Local energies of the spin-1 XXZ chain with biquadratic exchange

Each site n ∈ ℤ has a spin Sₙ of length 1 (ħ = 1), and

H = Σₙ [SˣₙSˣₙ₊₁ + SʸₙSʸₙ₊₁ + 0.5 SᶻₙSᶻₙ₊₁ − (Sₙ·Sₙ₊₁)²].

Bound the ground-state energy per site, e, by Barta's inequality with Jastrow functions.

Bounds are rounded outwards (lower ones down, upper ones and ⟨H⟩ up). Gaps come from the printed bounds.

Turning S₁, S₃, … by π about z leaves no positive off-diagonal element. The ground state is then nonnegative, so for any ψ > 0, e is an average of the local energy Hψ/ψ per site over configurations, and at least its minimum. For spins of length s and z component m, put ψ = φ Π √binomial(2s, s + m). A step from m to m ± 1 then contributes s ∓ m in place of a square root. In patterns, +, 0 and − are m = 1, 0 and −1.

For φ = 1 the local energy is −0.5 on the repeated pattern +, −4 on 0, −2 on +0, −7.5 on +−, −31/6 on ++− and −4.75 on +0+−, and a search of all patterns finds nothing lower than −7.5.

For φ = Πₙ u^((Sᶻₙ)²), lowering Sᶻₙ and raising Sᶻₙ₊₁ multiplies φ by u^(−2Sᶻₙ + 2Sᶻₙ₊₁ + 2); lowering Sᶻₙ twice and raising Sᶻₙ₊₁ twice, by 1 (with the values before the move).

pattern | local energy | at u = 4/3
+ | −0.5 | −0.5000
0 | −2 − 2u² | −5.5556
+0 | −2 | −2.0000
+− | −3.5 − 4u⁻² | −5.7500
++− | −2.5 − (8/3)u⁻² | −4.0000

Each piece of the local energy depends on at most two consecutive spins, so a configuration is a path through overlapping words, and the lowest is a cycle. The table shows a few, including the lowest from a search of them all, the pattern +−, so e ≥ −5.75. In units of 1/36, the pieces that depend on a word's last spin and on none later add up to −18 on ++, −72 on +0, −207 on +−, −72 on 0+, −200 on 00, −72 on 0−, −207 on −+, −72 on −0, −18 on −−. Each is at least −207.

For φ = Πₙ u^((Sᶻₙ)²) v^(SᶻₙSᶻₙ₊₁), lowering Sᶻₙ and raising Sᶻₙ₊₁ multiplies φ by u^(−2Sᶻₙ + 2Sᶻₙ₊₁ + 2) v^(−Sᶻₙ₋₁ + Sᶻₙ − Sᶻₙ₊₁ + Sᶻₙ₊₂ − 1); lowering Sᶻₙ twice and raising Sᶻₙ₊₁ twice, by v^(−2Sᶻₙ₋₁ + 2Sᶻₙ₊₂).

pattern | local energy | at u = 16/15, v = 13/16
+ | −0.5 | −0.5000
0 | −2 − 2u²v⁻¹ | −4.8007
+0 | −1 − v | −1.8125
+− | −2.5 − 4u⁻²v³ − v⁴ | −4.82151
++−− | −1.5 − 2u⁻²v⁻¹ − 0.5v⁻⁴ | −4.8108

With words of four spins, the search finds no cycle below the pattern +−, so e ≥ −4.8216.

A matrix-product state of bond dimension 32 gives e ≤ −3.836. Each row below optimizes one factor for every product of z components of its type and of even degree. The factors printed above were simplified, so a row of the same type can do better. A gap is the distance to −3.836 as a fraction of that bound's depth below the infinite-temperature energy of −4/3.

products | factors | e ≥ | gap | some lowest patterns | ⟨H⟩ in ψ | time
one site | 1 | −5.677 | 74% | 0, +− | −2.912 | 0.02 s
pairs, distance ≤ 1 | 2 | −4.811 | 39% | 0, +−, ++−− | −3.318 | 0.01 s
pairs, distance ≤ 2 | 3 | −4.811 | 39% | 0, +−, ++−− | −3.146 | 0.01 s
pairs, distance ≤ 3 | 4 | −4.691 | 34% | 0, +−, ++−− | −3.488 | 0.04 s
pairs, distance ≤ 4 | 5 | −4.691 | 34% | 0, +−, +++−− | not computed | 0.3 s
degree ≤ 4, distance ≤ 2 | 8 | −4.138 | 12% | 0, +−, +0− | −3.611 | 0.03 s
degree ≤ 4, distance ≤ 3 | 17 | −3.992 | 6.2% | 0, +−, +0− | −3.328 | 0.2 s

So local energies and that state give −3.992 ≤ e ≤ −3.836. The lower bound comes from the optimized factors of the row “degree ≤ 4, distance ≤ 3”, by a separate certificate that is not printed. For comparison, locally translation-invariant density matrices on five spins give e ≥ −3.952 (0.4 s), a gap of 0.116, which is 1.3 times narrower than the 0.156 of local energies. Altogether, with those density matrices, −3.952 ≤ e ≤ −3.836.